Bounds on the spin states of a dimer of σ-bonded four-orbital ions with eight electrons

The cluster has eight orbitals and eight electrons, with model parameters in eV:
- ions A and B: orbitals σ, a, b and c at ε = 0, with σ raised by 1; U = 2, J = 0.3
Each atom has Σ εᵢnᵢ + U Σ nᵢ↑nᵢ↓, plus Kanamori's (U − 5J/2)nᵢnⱼ − 2J Sᵢ·Sⱼ + J(c†ᵢ↑c†ᵢ↓cⱼ↓cⱼ↑ + h.c.) for each pair of its orbitals. The hopping −t Σσ (c†ᵢσ cⱼσ + h.c.) has t = 1.4 for A(σ)–B(σ).

E(S) is this finite model's lowest energy with total spin S, measured from 15.2 eV, the rounded minimum without hopping. Which spin is lowest, and how much of the Hilbert space does a proof need?

Bounds are rounded outwards (lower ones down, upper ones up, after a tiny safety margin that can shift even round values). Differences and percentages come from the printed numbers.

Write n(s) for an atom with n electrons and spin s. The atomic multiplets used below are
- A and B: 3(3/2) at 3.3; 3(1/2) at 4.2; 4(2) at 7.6; 4(1) at 8.8; 4(0) at 9.4; 5(3/2) at 14.8; 5(1/2) at 15.7

Sort the states of spin S into classes by the multiplet on each atom, merging classes that differ by a symmetry of the bond pattern. If a state's parts have lengths xₖ, then ⟨H⟩ ≥ Σ fₖxₖ² − 2Σ τₖₗxₖxₗ, where fₖ is class k's atomic energy and τₖₗ, for l < k, is the norm of the hopping between two classes. So this comparison matrix's lowest eigenvalue bounds E(S) from below. H also conserves the parity of the electron count in each of {A(σ), B(σ)}, A(a), A(b), A(c), B(a), B(b) and B(c), so each parity sector can have its own matrix, and E(S) is at least the least of their bounds. Numerically a lowest state lies in (even, odd, odd, odd, odd, odd, odd) for S = 0 and 3. There the matrix has five classes for S = 0 and three classes for S = 3.

class | A B | f | τ to earlier rows, S = 0 | τ to earlier rows, S = 3 | x² at the bound, S = 0 | true weight
1 | 4(2) 4(2) | 0 | – | – | 0.614 | 0.677
2 | 4(2) 4(1) | 1.2 | no such state | – | – | –
3 | 4(1) 4(1) | 2.4 | – | no such state | 0.098 | 0.055
4 | 5(3/2) 3(3/2) | 2.9 | 2.21 to 1, 1.71 to 3 | 1.40 to 1, 2.42 to 2 | 0.270 | 0.268
5 | 4(0) 4(0) | 3.6 | – | no such state | 0.001 | <10⁻⁵
6 | 5(1/2) 3(1/2) | 4.7 | 2.42 to 3, 1.40 to 5 | no such state | 0.017 | <10⁻⁵

With their entries unrounded, the matrices' lowest eigenvalues are at least −1.469 and −1.196. Next, keep all states below a cut in f. Alone they give an upper bound. Keeping their coupling to the rest, whose own block is replaced by floors from its comparison matrix, gives a lower bound. For S = 0 the cuts keep 10, 241 and 1246 of 1764 states. The last row is a verified diagonalization, and the others took 74 s in all.

method | E(0) | E(1) | E(2) | E(3)
classes by charge alone | ≥ −2.164 | ≥ −2.167 | ≥ −2.160 | ≥ −2.007
classes by multiplet | ≥ −1.469 | ≥ −1.609 | ≥ −1.567 | ≥ −1.196
classes by multiplet and parity | ≥ −1.469 | ≥ −1.609 | ≥ −1.567 | ≥ −1.196
cut at 1 eV | [−1.469, 0.001] | [−1.609, 0.001] | [−1.567, 0.001] | [−1.196, 0.001]
cut at 3 eV | [−1.393, −1.392] | [−1.420, −1.364] | [−1.304, −1.303] | [−1.196, −1.195]
cut at 6 eV | [−1.393, −1.392] | [−1.365, −1.364] | [−1.304, −1.303] | [−1.196, −1.195]
all states | [−1.3930, −1.3929] | [−1.3647, −1.3646] | [−1.3033, −1.3032] | [−1.1951, −1.1950]

For S = 0 the multiplet bound in the sector shown misses the last row's upper end by 0.0761 eV, or 5.5% of |E(0)|, which measures the gain from hopping. Making the true state's couplings between classes all negative changes nothing, so the slack comes from its parts not attaining the norms and floors. The ground state is a singlet, as the same diagonalization puts the spins not shown at or above −0.01 eV, and the triplet is 28.2 to 28.4 meV higher. Given its upper bound, the rows down to the cut at 6 eV already exclude the other spins shown. Comparing the bounds by multiplet and parity with each other would wrongly favour S = 1.

With every hopping scaled, the bound by multiplet and parity and a numerical eigenvector give these brackets.

factor | E(0) | E(1) | E(2) | E(3) | width/|E(0)|
0.25 | [−0.10457, −0.10448] | [−0.09571, −0.09547] | [−0.07697, −0.07668] | [−0.04621, −0.04620] | 0.086%
0.5 | [−0.4065, −0.4028] | [−0.392, −0.379] | [−0.344, −0.328] | [−0.23262, −0.23261] | 0.92%
1.5 | [−2.885, −2.622] | [−3.325, −2.599] | [−3.200, −2.553] | [−2.47753, −2.47752] | 10%
2 | [−4.455, −3.935] | [−5.189, −3.918] | [−4.925, −3.882] | [−3.82714, −3.82713] | 13%